Three-spin clusters in a Heisenberg magnet on a graph of six sites and ten bonds

Site i has spin sᵢ and spin vector Sᵢ (ħ = 1). Enclose the lowest eigenvalue E₀ of
  (a) H = S₁·S₂ + 2S₁·S₃ + S₁·S₄ + 4S₂·S₄ + 2S₂·S₅ + 2S₃·S₄ + 4S₃·S₅ + S₃·S₆ + 2S₄·S₆ + S₅·S₆, with all spins 1/2
  (b) H = 2S₁·S₂ + S₁·S₃ + 3S₁·S₄ + S₂·S₄ + 3S₂·S₅ + S₃·S₄ + S₃·S₅ + 3S₃·S₆ + S₄·S₆ + 2S₅·S₆, with all spins 1/2
  (c) H = 3S₁·S₂ + 4S₁·S₃ + 4S₁·S₄ + 3S₂·S₄ + 2S₂·S₅ + 3S₃·S₄ + 3S₃·S₅ + 4S₃·S₆ + 4S₄·S₆ + 3S₅·S₆, with all spins 1/2

Bounds are rounded outwards (lower ones down, upper ones up). Percentages come from the rounded numbers as printed.

(a) Giving each term its own lowest eigenvalue, E₀ ≥ −15. On the doublets of three spins ½, the swaps 2Sᵢ·Sⱼ + ½ act as reflections in mirrors 60° apart. So a cluster with couplings u, v, w has the levels −(u + v + w)/4 ± R/2, with R² = u² + v² + w² − uv − uw − vw, and a quartet at (u + v + w)/4. Split H into these parts:
  S₁·S₂ + S₁·S₄ + S₂·S₄ has R² = 1 + 1 + 1 − 1 − 1 − 1 = 0, minimum −3/4
  2S₁·S₃ + 2S₃·S₅ has R² = 4 + 4 − 4 = 4, minimum −2
  (3/2)S₂·S₄ + (3/2)S₂·S₅ has R² = 9/4 + 9/4 − 9/4 = 9/4, minimum −3/2
  (3/2)S₂·S₄ + (3/2)S₄·S₆ has R² = 9/4, minimum −3/2
  (1/2)S₂·S₅ + (1/2)S₅·S₆ has R² = 1/4 + 1/4 − 1/4 = 1/4, minimum −1/2
  (3/2)S₃·S₄ + (3/2)S₃·S₅ has R² = 9/4, minimum −3/2
  (1/2)S₃·S₄ + (1/2)S₃·S₆ + (1/2)S₄·S₆ has R² = 1/4 + 1/4 + 1/4 − 1/4 − 1/4 − 1/4 = 0, minimum −3/8
  (1/2)S₃·S₅ + (1/2)S₃·S₆ + (1/2)S₅·S₆ has R² = 0, minimum −3/8
The shared terms add up: 1 + 3/2 + 3/2 = 4 for S₂·S₄; 2 + 3/2 + 1/2 = 4 for S₃·S₅; 3/2 + 1/2 = 2 for S₂·S₅, S₄·S₆, S₃·S₄; 1/2 + 1/2 = 1 for S₅·S₆, S₃·S₆. So E₀ ≥ −17/2 = −8.5.

For an upper bound, take 5a − 3b − 2c, where a = (1,6)(2,4)(3,5), b = (1,3)(2,5)(4,6), c = (1,2)(3,4)(5,6) are products of singlets (↑↓ − ↓↑)/√2. Between two of them, Sᵢ·Sⱼ is −3/4 or 3/4 times the overlap if their bonds link i to j in an odd or even number of steps, and otherwise 0. So
  ⟨a|H|a⟩ = (3/4)(−4 − 4) = −6
  ⟨a|b⟩ = −1/4, ⟨a|H|b⟩ = (−3/16)(−1 − 2 + 1 − 4 − 2 − 2 − 4 + 1 − 2 − 1) = 3
  ⟨a|c⟩ = −1/4, ⟨a|H|c⟩ = (−3/16)(−1 − 2 + 1 − 4 − 2 − 2 − 4 + 1 − 2 − 1) = 3
  ⟨b|H|b⟩ = (3/4)(−2 − 2 − 2) = −9/2
  ⟨b|c⟩ = 1/4, ⟨b|H|c⟩ = (3/16)(−1 − 2 + 1 − 4 − 2 − 2 − 4 + 1 − 2 − 1) = −3
  ⟨c|H|c⟩ = (3/4)(−1 − 2 − 1) = −3
and ⟨H⟩ = [25·(−6) − 30·3 − 20·3 + 9·(−9/2) + 12·(−3) + 4·(−3)]/[25 − 30·(−1/4) − 20·(−1/4) + 9 + 12·(1/4) + 4] = −777/107 ≤ −7.2616.

Hence −8.5 ≤ E₀ ≤ −7.2616, a gap of 17% of the trial energy's depth below the spectrum's mean (at 0). Numerically (uncertified) E₀ ≈ −7.3301, so the lower bound has 94% of the slack.

(b) Term by term, E₀ ≥ −27/2. Split H into these parts:
  (3/2)S₁·S₂ + 2S₁·S₄ + S₂·S₄ has R² = 9/4 + 4 + 1 − 3 − 3/2 − 2 = 3/4, minimum −9/8 − √3/4
  (1/2)S₁·S₂ + S₂·S₅ has R² = 1/4 + 1 − 1/2 = 3/4, minimum −3/8 − √3/4
  (1/3)S₁·S₃ + (1/3)S₁·S₄ + (1/3)S₃·S₄ has R² = 1/9 + 1/9 + 1/9 − 1/9 − 1/9 − 1/9 = 0, minimum −1/4
  (2/3)S₁·S₃ + (4/3)S₃·S₆ has R² = 4/9 + 16/9 − 8/9 = 4/3, minimum −1/2 − √3/3
  (2/3)S₁·S₄ + (1/3)S₄·S₆ has R² = 4/9 + 1/9 − 2/9 = 1/3, minimum −1/4 − √3/6
  2S₂·S₅ + S₅·S₆ has R² = 4 + 1 − 2 = 3, minimum −3/4 − √3/2
  (2/3)S₃·S₄ + (2/3)S₃·S₆ + (2/3)S₄·S₆ has R² = 4/9 + 4/9 + 4/9 − 4/9 − 4/9 − 4/9 = 0, minimum −1/2
  S₃·S₅ + S₃·S₆ + S₅·S₆ has R² = 0, minimum −3/4
Here 3/2 + 1/2 = 2 for S₁·S₂; 2 + 1/3 + 2/3 = 3 for S₁·S₄; 1 + 2 = 3 for S₂·S₅; 1/3 + 2/3 = 1 for S₁·S₃, S₃·S₄, S₄·S₆; 4/3 + 2/3 + 1 = 3 for S₃·S₆; 1 + 1 = 2 for S₅·S₆. So E₀ ≥ −9/2 − 3√3/2 ≥ −7.0981.

For an upper bound, take a + 5b, where a = (1,2)(3,6)(4,5), b = (1,4)(2,5)(3,6). So
  ⟨a|H|a⟩ = (3/4)(−2 − 3) = −15/4
  ⟨a|b⟩ = 1/2, ⟨a|H|b⟩ = (3/8)(−2 − 3 + 1 − 3 − 3) = −15/4
  ⟨b|H|b⟩ = (3/4)(−3 − 3 − 3) = −27/4
and ⟨H⟩ = [−15/4 + 10·(−15/4) + 25·(−27/4)]/[1 + 10·(1/2) + 25] = −210/31 ≤ −6.7741.

Hence −7.0981 ≤ E₀ ≤ −6.7741, a gap of 4.8% of the trial energy's depth below the spectrum's mean (at 0). Numerically E₀ ≈ −6.8607, so the lower bound has 73% of the slack.

(c) Term by term, E₀ ≥ −99/4. Split H into these parts:
  (1/2)S₁·S₂ + S₁·S₃ has R² = 3/4, minimum −3/8 − √3/4
  2S₁·S₂ + 2S₁·S₄ + 2S₂·S₄ has R² = 4 + 4 + 4 − 4 − 4 − 4 = 0, minimum −3/2
  (1/2)S₁·S₂ + S₂·S₅ has R² = 3/4, minimum −3/8 − √3/4
  2S₁·S₃ + 2S₁·S₄ + 2S₃·S₄ has R² = 0, minimum −3/2
  S₁·S₃ + (1/2)S₃·S₅ has R² = 1 + 1/4 − 1/2 = 3/4, minimum −3/8 − √3/4
  S₂·S₄ + 2S₄·S₆ has R² = 1 + 4 − 2 = 3, minimum −3/4 − √3/2
  S₂·S₅ + (1/2)S₅·S₆ has R² = 3/4, minimum −3/8 − √3/4
  S₃·S₄ + (3/2)S₃·S₆ + 2S₄·S₆ has R² = 1 + 9/4 + 4 − 3/2 − 2 − 3 = 3/4, minimum −9/8 − √3/4
  (5/2)S₃·S₅ + (5/2)S₃·S₆ + (5/2)S₅·S₆ has R² = 25/4 + 25/4 + 25/4 − 25/4 − 25/4 − 25/4 = 0, minimum −15/8
Here 1/2 + 2 + 1/2 = 3 for S₁·S₂; 1 + 2 + 1 = 4 for S₁·S₃; 2 + 2 = 4 for S₁·S₄, S₄·S₆; 2 + 1 = 3 for S₂·S₄, S₃·S₄; 1 + 1 = 2 for S₂·S₅; 1/2 + 5/2 = 3 for S₃·S₅, S₅·S₆; 3/2 + 5/2 = 4 for S₃·S₆. So E₀ ≥ −33/4 − 7√3/4 ≥ −11.2811.

For an upper bound, take 5a + 2b − c, where a = (1,3)(2,5)(4,6), b = (1,5)(2,6)(3,4), c = (1,6)(2,3)(4,5). So
  ⟨a|H|a⟩ = (3/4)(−4 − 2 − 4) = −15/2
  ⟨a|b⟩ = −1/4, ⟨a|H|b⟩ = (−3/16)(3 − 4 + 4 + 3 − 2 − 3 + 3 + 4 − 4 + 3) = −21/16
  ⟨a|c⟩ = 1/4, ⟨a|H|c⟩ = (3/16)(3 − 4 + 4 + 3 − 2 − 3 + 3 + 4 − 4 + 3) = 21/16
  ⟨b|H|b⟩ = (3/4)(−3) = −9/4
  ⟨b|c⟩ = −1/4, ⟨b|H|c⟩ = (−3/16)(3 − 4 + 4 + 3 − 2 − 3 + 3 + 4 − 4 + 3) = −21/16
  ⟨c|H|c⟩ = (3/4)(0) = 0
and ⟨H⟩ = [25·(−15/2) + 20·(−21/16) − 10·(21/16) + 4·(−9/4) − 4·(−21/16)]/[25 + 20·(−1/4) − 10·(1/4) + 4 − 4·(−1/4) + 1] = −1845/188 ≤ −9.8138.

Hence −11.2811 ≤ E₀ ≤ −9.8138, a gap of 15% of the trial energy's depth below the spectrum's mean (at 0). Numerically E₀ ≈ −9.8588, so the lower bound has 97% of the slack.